A ladder of bounds on the lowest ¹Σ⁺, ³Σ⁺ and ³Π levels of CHeH⁷⁺ (line with spacings R and 2R, R = 0.8 bohr)

Two electrons move in the continuum around fixed nuclei: C, He and H lie on a line in that order, with spacings R and 2R, where R = 0.8. In atomic units Ĥ = h₁ + h₂ + 1/r₁₂, with h = −∇²/2 − 6/r_C − 2/r_He − 1/r_H. Energies omit the nuclear repulsion, 12/0.8 + 2/1.6 + 6/2.4 = 18.75. The point group is C∞v, of whose rotations about the z axis only multiples of 45° are used to sort the states. In each of the sectors ¹Σ⁺ (totally symmetric), ³Σ⁺ and ³Π (transforming like x), the levels are E₀ ≤ E₁ ≤ …, with each multiplet counted once. Enclose E₀.

Bounds are rounded outwards (lower ones and ρ down, upper ones up). Percentage gaps come from the printed numbers.

The simplest bound unites the centres. With the hydrogen-like g_A = −∇²/2 − 9/r_A, h = (2/3)g_C + (2/9)g_He + (1/9)g_H, so dropping the repulsion and filling each g's shells gives at least −81 for singlets (1s²) and −50.625 for triplets (1s 2s). The states of h below −3 are counted by the eigenvalues above 1 of its Birman–Schwinger kernel. Expanding that in 1518 Sturmians, with a bound on the rest, shows that eigenvalue number 16 is at most 0.931, so there are only 15: 7×σ + 3×π + δ. Gaussian orbitals |i⟩ approximate those, and 3×π + 6×σ + δ more, marked °, allow for correlation. Bounds on their residuals prove h ≥ Σ eᵢ|i⟩⟨i| − 3(1 − P), where P projects on all 29. These are the main ones used below, with their radius about the centre of charge, their mean inverse distance from each kind of centre (which shows where they sit) and their e:

orbital | √⟨r²⟩ | ⟨1/r_C⟩ | ⟨1/r_He⟩ | ⟨1/r_H⟩ | e
1σ | 0.520 | 5.99 | 1.27 | 0.42 | −20.943
2σ | 0.625 | 1.60 | 2.60 | 0.57 | −9.184
1π | 0.887 | 1.60 | 1.12 | 0.43 | −7.003
3σ | 1.20 | 1.59 | 0.79 | 0.36 | −6.370
4σ | 1.3 | 0.98 | 1.15 | 0.90 | −4.793
5σ | 1.6 | 0.83 | 1.08 | 0.54 | −4.190
2π | 1.4 | 0.88 | 0.95 | 0.54 | −4.138
3π | 1.9 | 0.77 | 0.63 | 0.35 | −3.468
4π° | 1.4 | 1.47 | 0.82 | 0.43 | −1.893

¹Σ⁺ has 13·14/2 (σ⊗σ) + 6·7/2 (π⊗π) + 2·3/2 (δ⊗δ) = 115 configurations. ³Σ⁺ has 13·12/2 (σ⊗σ) + 6·5/2 (π⊗π) + 2·1/2 (δ⊗δ) = 94 configurations. ³Π has 13·6 (σ⊗π) + 6·2 (π⊗δ) = 90 configurations. Without repulsion a configuration has its bare energy, the sum of its e. A state with an electron outside P is only known to lie above −20.943 − 3 = −23.943, a ceiling on every bound from these orbitals. Bazley's projection restores part of the repulsion: by Cauchy–Schwarz, 1/r₁₂ is at least the operator that is (Q r₁₂ Q)⁻¹ on a set Q of configurations and 0 elsewhere, so that replacement lowers every level.

Alone in Q, a configuration is lifted by 1/⟨r₁₂⟩, which is less than its true ⟨1/r₁₂⟩, while the others stay at their bare energies. The lowest few are:

sector | configuration | bare | ⟨r₁₂⟩ | bare + 1/⟨r₁₂⟩ | ⟨1/r₁₂⟩
¹Σ⁺ | (1σ)² | −20.943 − 20.943 = −41.886 | 0.3660 | −39.15 | 3.74
¹Σ⁺ | 1σ 2σ | −20.943 − 9.184 = −30.127 | 0.8216 | −28.91 | 1.61
¹Σ⁺ | 1σ 3σ | −20.943 − 6.370 = −27.313 | 0.9181 | −26.22 | 1.53
¹Σ⁺ | 1σ 4σ | −20.943 − 4.793 = −25.736 | 1.482 | −25.06 | 0.980
³Σ⁺ | 1σ 2σ | −20.943 − 9.184 = −30.127 | 0.8640 | −28.97 | 1.34
³Σ⁺ | 1σ 3σ | −20.943 − 6.370 = −27.313 | 0.9441 | −26.25 | 1.26
³Σ⁺ | 1σ 4σ | −20.943 − 4.793 = −25.736 | 1.494 | −25.07 | 0.875
³Σ⁺ | 1σ 5σ | −20.943 − 4.190 = −25.133 | 1.526 | −24.48 | 0.803
³Π | 1σ 1π | −20.943 − 7.003 = −27.946 | 0.8390 | −26.75 | 1.43
³Π | 1σ 2π | −20.943 − 4.138 = −25.081 | 1.418 | −24.38 | 0.857
³Π | 1σ 3π | −20.943 − 3.468 = −24.411 | 1.732 | −23.83 | 0.730
³Π | 1σ 4π° | −20.943 − 1.893 = −22.836 | 1.178 | −21.99 | 1.33

With Q made of all configurations of the lowest orbitals (14 s in all), each sector's first two levels are bounded as follows:

orbitals | size of Q in ¹Σ⁺ | E₀ ≥ | E₁ ≥ | size of Q in ³Σ⁺ | E₀ ≥ | E₁ ≥ | size of Q in ³Π | E₀ ≥ | E₁ ≥
1 | 1 | −39.154 | −30.127 | 0 | −30.127 | −27.313 | 0 | −27.946 | −25.081
2 | 3 | −39.110 | −28.877 | 1 | −28.970 | −27.313 | 0 | −27.946 | −25.081
4 | 4 | −39.102 | −28.874 | 1 | −28.970 | −27.313 | 2 | −26.753 | −25.081
5 | 7 | −39.049 | −28.868 | 3 | −28.960 | −26.245 | 3 | −26.745 | −25.081
7 | 16 | −39.034 | −28.823 | 10 | −28.929 | −26.239 | 5 | −26.745 | −25.081
15 | 35 | −39.009 | −28.798 | 24 | −28.911 | −26.204 | 24 | −26.696 | −24.356
22 | 71 | −38.922 | −28.730 | 55 | −28.870 | −26.148 | 55 | −26.644 | −24.295
29 | 115 | −38.562 | −28.647 | 94 | −28.831 | −26.109 | 90 | −26.592 | −24.283

For a normalized ψ of K symmetrized correlated Gaussians, λ = ⟨Ĥ⟩ is an upper bound and r = (Ĥ − λ)ψ is the residual. If λ < ρ ≤ E₁, then (Ĥ − E₀)(Ĥ − ρ) ≥ 0, which gives Temple's E₀ ≥ λ − ‖r‖²/(ρ − λ). Even with half its kinetic energy, h is certified to stay above −42. So with T the electrons' kinetic energy and any s > 0, Ĥ + c ≥ (T + s)/2 for c = 84 + s/2. Dividing the product by Ĥ + c discounts the residual's short wavelengths, and gives the weighted bound E₀ ≥ λ − μ(ρ + c)/(ρ − λ) for a certified μ ≥ 2⟨r|(T + s)⁻¹|r⟩. Both norms are rounded up far enough to cover the rounding of λ.

¹Σ⁺ has ρ = −28.647, s = 20 and c = 94:

K | λ | ‖r‖² | μ | Temple's bound | weighted bound | seconds
2 | −37.523 | 630 | 1.65 | −108.6 | −49.672 | 0.1
4 | −38.097 | 433 | 0.447 | −84.0 | −41.189 | 0.2
8 | −38.272 | 205 | 0.0666 | −59.6 | −38.725 | 0.4
16 | −38.2958 | 97.8 | 0.0104 | −48.5 | −38.3663 | 0.8
32 | −38.29969 | 33.9 | 0.000909 | −41.82 | −38.30585 | 2.0
64 | −38.300047 | 13.6 | 5.85×10⁻⁵ | −39.71 | −38.300444 | 4.9
128 | −38.3000678 | 6.64 | 3.81×10⁻⁶ | −38.988 | −38.3000936 | 15

In the last row ρ − λ = 9.6530678, so the weighted bound subtracts 3.81×10⁻⁶·65.353/9.6530678 ≤ 0.0000258.

³Σ⁺ has ρ = −26.109, s = 20 and c = 94:

K | λ | ‖r‖² | μ | Temple's bound | weighted bound | seconds
4 | −28.435 | 283 | 0.453 | −150.2 | −41.658 | 0.2
8 | −28.683 | 198 | 0.199 | −105.7 | −33.932 | 0.4
16 | −28.794 | 95.2 | 0.0413 | −64.3 | −29.839 | 1.0
32 | −28.813 | 50.2 | 0.00577 | −47.4 | −28.958 | 2.2
64 | −28.8160 | 18.2 | 0.000553 | −35.54 | −28.8299 | 5.6
128 | −28.81628 | 7.82 | 5.97×10⁻⁵ | −31.71 | −28.81778 | 15
256 | −28.816304 | 4.54 | 8.97×10⁻⁶ | −30.50 | −28.816529 | 44

In the last row ρ − λ = 2.707304, so the weighted bound subtracts 8.97×10⁻⁶·67.891/2.707304 ≤ 0.000225.

³Π has ρ = −24.283, s = 20 and c = 94 (its Gaussians also reach ³Φ, which Bazley's bound puts above −23.943):

K | λ | ‖r‖² | μ | Temple's bound | weighted bound | seconds
4 | −26.369 | 262 | 0.355 | −152.0 | −38.234 | 0.3
8 | −26.524 | 137 | 0.0827 | −87.7 | −29.097 | 0.6
16 | −26.566 | 68.8 | 0.0146 | −56.8 | −27.012 | 1.3
32 | −26.5731 | 33.4 | 0.00206 | −41.2 | −26.6359 | 2.8
64 | −26.5737 | 14.3 | 0.000908 | −32.82 | −26.6014 | 5.0
128 | −26.5738 | 14.0 | 0.000546 | −32.69 | −26.5905 | 10
256 | −26.57405 | 10.2 | 0.000154 | −31.03 | −26.57874 | 38

In the last row ρ − λ = 2.29105, so the weighted bound subtracts 0.000154·69.717/2.29105 ≤ 0.00469.

Here are the lower bounds together. In brackets is each one's gap to the best upper bound, relative to the ionization energy (the ion's ground energy, from a separate trial function, less this level's upper bound: −20.940 + 38.300 = 17.360 for ¹Σ⁺, −20.940 + 28.816 = 7.876 for ³Σ⁺, −20.940 + 26.574 = 5.634 for ³Π).

method | ¹Σ⁺ | ³Σ⁺ | ³Π
united centres | −81 (246%) | −50.625 (277%) | −50.625 (427%)
bare | −41.886 (21%) | −30.127 (17%) | −27.946 (24%)
Bazley, one configuration | −39.154 (4.9%) | −28.970 (2.0%) | −26.755 (3.2%)
Bazley, 29 orbitals | −38.562 (1.5%) | −28.831 (0.19%) | −26.592 (0.32%)
Temple | −38.988 (4.0%) | −30.50 (21%) | −31.03 (79%)
weighted | −38.3000936 (0.00015%) | −28.816529 (0.0029%) | −26.57874 (0.083%)
E₀ ∈ | [−38.3000936, −38.3000678] | [−28.816529, −28.816304] | [−26.57874, −26.57405]

³Σ⁺ − ¹Σ⁺ is in [9.4835388, 9.4837896], and the first row whose bound on ³Σ⁺ proves that order is "bare". ³Π − ¹Σ⁺ is in [11.7213278, 11.7260436], and the first row whose bound on ³Π proves that order is "bare". Adding 18.75 for the centres puts ¹Σ⁺ above −19.551, at least 12.796 above separated ground-state C⁴⁺ + He²⁺ + H⁺ (at most −(6 − 5/16)² ≤ −32.347, by a screened 1s² trial function). Adding 18.75 for the centres puts ³Σ⁺ above −10.067, at least 9.933 above separated ground-state C⁵⁺ + He⁺ + H⁺ (−18 − 2 = −20). The lowest triplet is ³Σ⁺, as the same methods give ³Π ≥ −26.57874 and at least −23.943 in every other sector. The last trial functions have these means, which are not bounds (Σ runs over the electrons, and equivalent centres are averaged):

state | kinetic energy | r₁₂ | 1/r₁₂ | Σ1/r_C | Σ1/r_He | Σ1/r_H
¹Σ⁺ | 32.237 | 0.398 | 3.422 | 11.331 | 2.566 | 0.840
³Σ⁺ | 23.402 | 0.910 | 1.269 | 7.461 | 3.860 | 1.002
³Π | 21.995 | 0.921 | 1.305 | 7.382 | 2.362 | 0.855